An electron in a hard sphere with an electric field and a magnetic field

In atomic units and without spin, H = ½(p + A)² + 10z, with A = 2(−y, x, 0), in the continuum ball r < 1, with ψ = 0 at its wall. Enclose E, the lowest level with L_z = −2. Levels are counted within that sector.

Bounds are rounded outwards (lower ones and floors down, upper ones up). Gaps come from the printed numbers.

Split off U = 10z + 2(x² + y²), which is at least −10 in the ball. The rest, including 2L_z, separates, and local energies bound its first levels:
level | orbital | at least | with U = −10
1 | 3d | 12.60 | 2.60
2 | 4f | 20.41 | 10.41
3 | 5g | 29.47 | 19.47
4 | 4d | 37.35 | 27.35

Try f = r²(1 − r)Y(2, −2), where Y(ℓ, m) are normalized spherical harmonics with Condon–Shortley signs.
  zY(2, −2) = r[(√7/7)Y(3, −2)], and ⟨r⟩ = 7/10.
  (x² + y²)Y(2, −2) = r²[(6/7)Y(2, −2) − (2√3/21)Y(4, −2)], and ⟨r²⟩ = 28/55.
With ⟨½p²⟩ = 18, E ≤ 18 − 4 + 48/55 ≤ 14.88, and the variance is 141.6. Temple's bound E ≥ ⟨H⟩ − variance/(ρ − ⟨H⟩) needs a floor ρ under level 2 but above ⟨H⟩, and 10.41 is too low.

To raise it, replace U by sU − 10(1 − s), so that every level rises with s. A floor ρ for one level then stays valid at larger s. There, each negative root of (H − ρ)v = μ(H − ρ)²v in a basis gives a floor ρ + 1/μ for one of the levels below (Lehmann). With 105 polynomials, and each s chosen beforehand from their Ritz values:
s | floor used | new floors, from level 1 | seconds, given the matrices
0.7 | 27.35 for level 4 | 9.73, 17.74, 26.86 | 0.004
1 | 26.86 for level 3 | 12.55, 20.79 | 0.004
With ρ = 20.79 as the floor for level 2, the single function f gives E ≥ 14.873 − 141.6/5.917 ≥ −10. Four orthogonal functions, each normalized, do better:
function | row of H | row of H² | coefficient
r²(1 − r)Y(2, −2) | 14.8727, 6.8295, 2.6968, 0 | 362.786, 785.781, 112.358, 55.267 | 30
r²(1 − r)(r − 7/10)Y(2, −2) | 6.8295, 44.9641, 0.9759, 2.3440 | 785.781, 3713.433, 115.534, 295.131 | −7
r³(1 − r)Y(3, −2) | 2.6968, 0.9759, 24.2692, 11.6779 | 112.358, 115.534, 989.209, 2015.144 | −4
r³(1 − r)(r − 3/4)Y(3, −2) | 0, 2.3440, 11.6779, 63.8333 | 55.267, 295.131, 2015.144, 8185.294 | 1
That mixture has ⟨H⟩ ≈ 12453.6006/966 ≈ 12.8919, ⟨H²⟩ ≈ 165017.253/966 ≈ 170.825 and variance 4.62, so 12.30 ≤ E ≤ 12.90.

Lehmann's lower bound is Temple's for the best mixture. Here it and Ritz's upper bound use polynomials in r, x, y and z that vanish at the wall, and Δ ≈ 8.24 is the distance to level 2.
degree | functions | Lehmann from 20.79 | Ritz | gap/Δ | seconds, given the matrices
3 | 1 | −10 | 15 | 3.0 | 0.003
4 | 3 | 12.29 | 12.88 | 0.072 | 0.003
5 | 6 | 12.41 | 12.59 | 0.022 | 0.003
6 | 10 | 12.5531 | 12.5596 | 7.9e-4 | 0.003
7 | 15 | 12.55648 | 12.55739 | 1.1e-4 | 0.003
9 | 28 | 12.5572674 | 12.5572738 | 7.8e-7 | 0.004
The first floor, 10.41, is below E itself.

The best function has ⟨z⟩ ≈ −0.155 (f has 0) and ⟨x² + y²⟩ ≈ 0.361 (f has 0.436), and its largest weights are 0.9048 on Y(2, −2), 0.0911 on Y(3, −2), 0.0039 on Y(4, −2), 9.9e-5 on Y(5, −2) and 1.7e-6 on Y(6, −2) (uncertified).

Scaling the applied fields:
factor | steps in s | level 2's floor before | after | lower | upper
0.1 | 1 | 23.01 | 24.01 | 16.2082 | 16.2083
0.3 | 1 | 20.21 | 23.25 | 15.4044 | 15.4045
0.7 | 1 | 14.61 | 21.80 | 13.7844 | 13.7845
1 | 2 | 10.41 | 20.79 | 12.5572 | 12.5573
1.3 | 2 | 6.21 | 19.85 | 11.3179 | 11.3180